Sums of squares for the gap of a qutrit chain with a matrix-product ground state

On an infinite chain with the states |0⟩, |1⟩, |2⟩, Ω has amplitudes ⋯A(s₁)A(s₂)⋯, where
A(0) = [[1,1], [1,1]]
A(1) = [[1,−2], [−1,−1]]
A(2) = [[2,1], [−1,1]]
In H = Σhᵢ, each h projects 2 adjacent sites on the kernel of their density matrix in Ω. Bound the bulk gap Δ.

All bounds are rounded outwards (lower ones down, upper ones up). The percentage width comes from the printed bounds, as does the percentage after “at least”, which is rounded down.

The entries of A(s₁)A(s₂) give the 2-site states that occur in Ω:
(1,1): 2|00⟩ + |02⟩ − |10⟩ + 3|11⟩ + 4|12⟩ + 3|20⟩ + |21⟩ + 3|22⟩
(1,2): 2|00⟩ − 3|01⟩ + 2|02⟩ − |10⟩ − |12⟩ + 3|20⟩ − 5|21⟩ + 3|22⟩
(2,1): 2|00⟩ + |02⟩ − 2|10⟩ − |12⟩ − 2|21⟩ − 3|22⟩
(2,2): 2|00⟩ − 3|01⟩ + 2|02⟩ − 2|10⟩ + 3|11⟩ − 2|12⟩ + |21⟩
They span 4 of 9 dimensions. Products of length 2 span all 2×2 matrices and 3 sites have exactly 4 zero-energy states. So on any longer stretch those differ only by their end indices, and Ω is the infinite chain's only one. The range of h is the orthogonal complement, spanned by these vectors:
|00⟩ + |01⟩ + 3|02⟩ − 2|11⟩ − |20⟩ + |21⟩ + |22⟩
2|00⟩ − |01⟩ − 3|11⟩ + |20⟩ + 2|21⟩
|01⟩ − 3|10⟩ − |11⟩ − 2|20⟩ + 2|22⟩
2|00⟩ − 3|02⟩ + |11⟩ − 2|20⟩ − |21⟩ + |22⟩
|00⟩ + 3|01⟩ − 3|12⟩ + 2|20⟩ + |21⟩ + |22⟩

The transfer map E(X) = ΣA(s)XA(s)ᵀ is [[6,1,1,6], [−2,2,2,4], [−2,2,2,4], [3,1,1,3]] on X₁₁,X₁₂,X₂₁,X₂₂. From x(x − 9)(x² − 4x − 4) = 0 its top eigenvalue is λ = 9, with left eigenvector L = [[11,6], [6,19]] and right R = diag(2, 1). The next in modulus is 4.83, so the correlation length is 1.61.

One site has density matrix [[126,−75,60], [−75,123,−13], [60,−13,120]]/369. A single mode Σₓe^(ikx)(Oₓ − ⟨O⟩)Ω is orthogonal to Ω, so Δ is at most its energy f/S, where f and S are the Fourier sums over all x of ⟨O₀†HOₓ⟩ and of the connected Cₓ = ⟨O₀†Oₓ⟩. Cₓ and S come from unrounded values:
O | ⟨O⟩ | C₀, C₁, C₂ | f | k | S | Δ ≤
|0⟩⟨0| | 14/41 | 378/1681, 0.0352, 0.0267 | 0.296 + 0.0252 cos k | 0 | 0.408 | 0.788
|0⟩⟨1| | −25/123 | 0.292, 0.0192, 0.0283 | 0.4124 − 0.01607 cos k | 0 | 0.4507 | 0.880
|0⟩⟨2| | 20/123 | 0.299, 0.0350, −0.00576 | 0.430 + 0.0700 cos k | π/3 | 0.344 | 1.36
|1⟩⟨0| | −25/123 | 0.300, 0.0192, 0.0283 | 0.3533 − 0.06041 cos k | 0 | 0.4588 | 0.639
|1⟩⟨1| | 1/3 | 2/9, 0, 0 | 0.288 + 0.0192 cos k | π | 2/9 | 1.21
|1⟩⟨2| | −13/369 | 0.324, 0.0370, 0.0256 | 0.272 − 0.0121 cos k | 0 | 0.507 | 0.513
|2⟩⟨0| | 20/123 | 0.315, 0.0350, −0.00576 | 0.2600 + 0.02383 cos k | π/3 | 0.3603 | 0.755
|2⟩⟨1| | −13/369 | 0.332, 0.0370, 0.0256 | 0.254 − 0.00997 cos k | 0 | 0.515 | 0.474
|2⟩⟨2| | 40/123 | 0.219, 109/5043, 0.0117 | 0.2131 − 0.01298 cos k | 0 | 0.3130 | 0.640
Optimizing a plane wave of one tensor B that replaces the A's on 1, 2, 3, 4, 5 sites (8, 24, 72, 216, 648 parameters, 3 s) gives Δ ≤ 0.0765, 0.0760, 0.0759, 0.0759, 0.0758 at k = 0.

Lower bounds. Let εₘ be the least nonzero level of m consecutive terms with open ends. Terms more than 1 apart commute, so their products are ≥ 0, and ‖h‖ ≤ 1. Squaring the block and adding its translates, as Knabe did, then gives Δ ≥ (mεₘ − 1)/(m − 1), which no length below makes positive. More flexibly, a semidefinite program makes Σᵢⱼhᵢhⱼ/(m − |i − j|) − γΣhᵢ/m + Y⊗1 − 1⊗Y ≥ 0 on the block, where Y acts on the excited states of m − 1 terms, within each class of strings that they connect. Over all translates Y cancels and only distant products are missing, so H² ≥ γH and Δ ≥ γ.
m | largest matrix | εₘ ≥ | unknowns in Y | γ | seconds
2 | 27 | 0.1585 | 15 | 0.0593 | 0.02
3 | 81 | 0.1119 | 276 | 0.0712 | 0.2
4 | 243 | 0.0943 | 3003 | 0.0733 | 9.9

What mattered at m = 3. Each version of that inequality is limited by a worst block state (uncertified), whose products at distance 0, 1, … add up to about the best γ, in units of its energy. With Y = 0 it has 27, 50, 23% of its energy on successive terms, whereas Y forces equal shares.
version | products by distance | γ
Y = 0 | 1.000, −1.332, 0.0004 | none
no products beyond distance 1 | 1.0000, −0.9360 | 0.0639
full | 1.0000, −0.9323, 0.0035 | 0.0712

So 0.0733 ≤ Δ ≤ 0.0758, a width of 3.3% of the upper bound. The level ε₄ exceeds Δ by at least 24%. A ring of 9 sites has gap 0.0750 (uncertified).